Rydberg blockade on a 39-site patch of the maple-leaf lattice, at detuning Δ = 1

39 atoms sit on a triangular grid of spacing 1 (dots are empty):
 .   .   .   .   .   1   2   .
   .   .   .   3   .   4   5
 .   6   .   7   8   9  10  11
  12  13  14  15  16  17   .
18  19  20  21   .  22  23   .
  24   .  25  26  27  28  29
 .   .  30  31  32  33   .   .
   .   .   .   .  34  35  36
 .   .   .   .  37  38  39   .
A radius of 1.9 blockades 141 pairs. No such pair may be doubly excited. In units of half the Rabi frequency, H = −Σ σˣᵢ − Δk on the allowed configurations, where k counts excited atoms and Δ = 1. Bound the lowest energy E₀.

Bounds, including those on Hψ/ψ, ⟨k⟩ and the cliques' levels, are rounded outwards (lower ones down, upper ones up). Widths come from the printed bounds.

Keeping the blockade only inside the cliques {1,2,4,5}, {3,7,8,15}, {6}, {9,10,16,17}, {11}, {12,18,19,24}, {13,14,20,21}, {22,23,28,29}, {25,26,30,31}, {27,32,33,34}, {35,36,38,39}, {37} enlarges the space, which can only lower the energy. Each clique is then a superatom whose drive grows as √size, with lowest level −(1 + √(1 + 4×4))/2 > −2.562 and −(1 + √(1 + 4×1))/2 > −1.619, so E₀ ≥ −9×2.562 − 3×1.619 = −27.915.

Off-diagonal elements are ≤ 0, so E₀ ≥ min Hψ/ψ for any ψ > 0 (Barta). The N(k) configurations with k excitations leave at most F(k) atoms free to be excited. Take ψ = 0.73ᵏ. Then Hψ/ψ (last column) is lowest for an excited set that leaves the most free:
k | N | such a set | F | −k/0.73 − k − 0.73F ≥
0 | 1 | {} | 39 | −28.47
1 | 39 | {2} | 34 | −27.19
2 | 600 | {2,11} | 32 | −28.1
3 | 4727 | {2,3,11} | 27 | −26.82
4 | 20,781 | {2,6,11,18} | 25 | −27.73
5 | 52,452 | {2,3,6,11,18} | 20 | −26.45
6 | 75,958 | {2,6,11,18,37,39} | 18 | −27.36
7 | 62,106 | {2,3,6,11,18,37,39} | 13 | −26.08
8 | 28,005 | {2,6,7,9,11,18,37,39} | 10 | −26.26
9 | 6629 | {2,3,6,11,18,20,31,37,39} | 6 | −25.71
10 | 747 | {2,6,7,9,11,18,20,31,37,39} | 4 | −26.62
11 | 36 | {2,6,7,9,11,18,20,23,31,33,37} | 1 | −26.8
12 | 1 | {2,6,7,9,11,18,20,23,31,33,37,39} | 0 | −28.44
So this ψ gives E₀ ≥ −28.47. From above, ψ = 0.65ᵏ weights the rows by N×0.4225ᵏ, mostly k = 2 (4.4%), k = 3 (14.5%), k = 4 (26.9%), k = 5 (28.7%), k = 6 (17.5%), k = 7 (6.1%) and k = 8 (1.2%). The unrounded weights give ⟨k⟩ ≥ 4.618, so E₀ ≤ −(1 + 2/0.65)⟨k⟩ ≤ −18.82.

Now let ψ be any function of k. Barta gives E₀ ≥ −26.5 if every ratio r(k) = ψ(k+1)/ψ(k) has F(k)r(k) ≤ 26.5 − k − k/r(k−1). Rounding each down:
  r(0) = 26.5/39 → 0.6794
  r(1) = (26.5 − 1 − 1/0.6794)/34 → 0.7067
  r(2) = (26.5 − 2 − 2/0.7067)/32 → 0.6771
  r(3) = (26.5 − 3 − 3/0.6771)/27 → 0.7062
  r(4) = (26.5 − 4 − 4/0.7062)/25 → 0.6734
  r(5) = (26.5 − 5 − 5/0.6734)/20 → 0.7037
  r(6) = (26.5 − 6 − 6/0.7037)/18 → 0.6652
  r(7) = (26.5 − 7 − 7/0.6652)/13 → 0.6905
  r(8) = (26.5 − 8 − 8/0.6905)/10 → 0.6914
  r(9) = (26.5 − 9 − 9/0.6914)/6 → 0.7471
  r(10) = (26.5 − 10 − 10/0.7471)/4 → 0.7787
  r(11) = (26.5 − 11 − 11/0.7787)/1 → 1.3738
and finally 26.5 − 12 − 12/1.3738 ≈ 5.8 ≥ 0. This is a tridiagonal eigenproblem with squared off-diagonals (k+1)F(k) = 39, 68, 96, 108, 125, 120, 126, 104, 90, 60, 44, 12. Rayleigh's upper bound replaces F(k) by its mean (k+1)N(k+1)/N(k), giving 39, 2²×600/39 ≈ 61.5, 3²×4727/600 ≈ 70.9, 4²×20781/4727 ≈ 70.3, 5²×52452/20781 ≈ 63.1, 6²×75958/52452 ≈ 52.1, 7²×62106/75958 ≈ 40.1, 8²×28005/62106 ≈ 28.9, 9²×6629/28005 ≈ 19.2, 10²×747/6629 ≈ 11.3, 11²×36/747 ≈ 5.83, 12²×1/36 ≈ 4.00.

Or each excited atom brings its own factor:
atoms | neighbours | factor | true occupation ≈
2, 18, 39 | 2: {1,4,5,10} | 0.95 | 0.54
6, 11, 37 | 6: {12,13,14,19} | 0.95 | 0.61
1, 24, 36 | 1: {2,3,4,5,9} | 0.59 | 0.08
3, 29, 30 | 3: {1,7,8,9,15} | 0.59 | 0.13
5, 12, 38 | 5: {1,2,4,9,10,11} | 0.59 | 0.02
7, 23, 31 | 7: {3,8,13,14,15,16,21} | 0.81 | 0.31
4, 19, 35 | 4: {1,2,5,8,9,10,11,17} | 0.32 | 0.01
8, 25, 28 | 8: {3,4,7,9,14,15,16,17} | 0.59 | 0.08
10, 13, 34 | 10: {2,4,5,9,11,16,17,23} | 0.59 | 0.01
14, 17, 32 | 14: {6,7,8,13,15,19,20,21,25} | 0.59 | 0.02
9, 20, 33 | 9: {1,3,4,5,8,10,15,16,17,22} | 0.81 | 0.27
15, 22, 26 | 15: {3,7,8,9,14,16,20,21,22,26} | 0.59 | 0.03
16, 21, 27 | 16: {7,8,9,10,15,17,21,22,23,27} | 0.59 | 0.06
Of the 252,082 configurations, none is worse than the first of these three:
  {2,6,7,9,11,18,20,23,31,33,37,39} excited, none free: −12 − 6/0.95 − 6/0.81 ≥ −25.724
  {3,5,12,14,17,27,29,30,35} excited, none free: −9 − 8/0.59 − 1/0.32 ≥ −25.685
  {5,13,15,17,24,25,27,29,35} excited, none free: −9 − 8/0.59 − 1/0.32 ≥ −25.685
So E₀ ≥ −25.724, against −28.47 with one factor.

Barta's and Rayleigh's bounds, each optimized separately, with parameters counted after symmetry and widths relative to the 8.3691 that driving provably gains below −12:
  ψ(k), from the two tridiagonal eigenvalues (12 parameters): [−26.4958, −18.9388], 90%
  a factor per excited atom (13 parameters, 1 s): [−25.6869, −20.1488], 66%
  × a function of k (24 parameters, 3 s): [−24.1120, −20.1815], 47%
  × a factor per free atom (37 parameters, 5 s): [−21.3546, −20.3387], 12%
  eigenvector (all 252,082 configurations, 3 s): [−20.3692, −20.3691]

Eigenvectors also give E₀ ≥ −18.8843 at Δ = 0.75 and −22.1554 at 1.25. By concavity in Δ, the ground state's ⟨k⟩ lies between 4(20.3691 − 18.8843) = 5.9392 and 4(22.1554 − 20.3691) = 7.1452.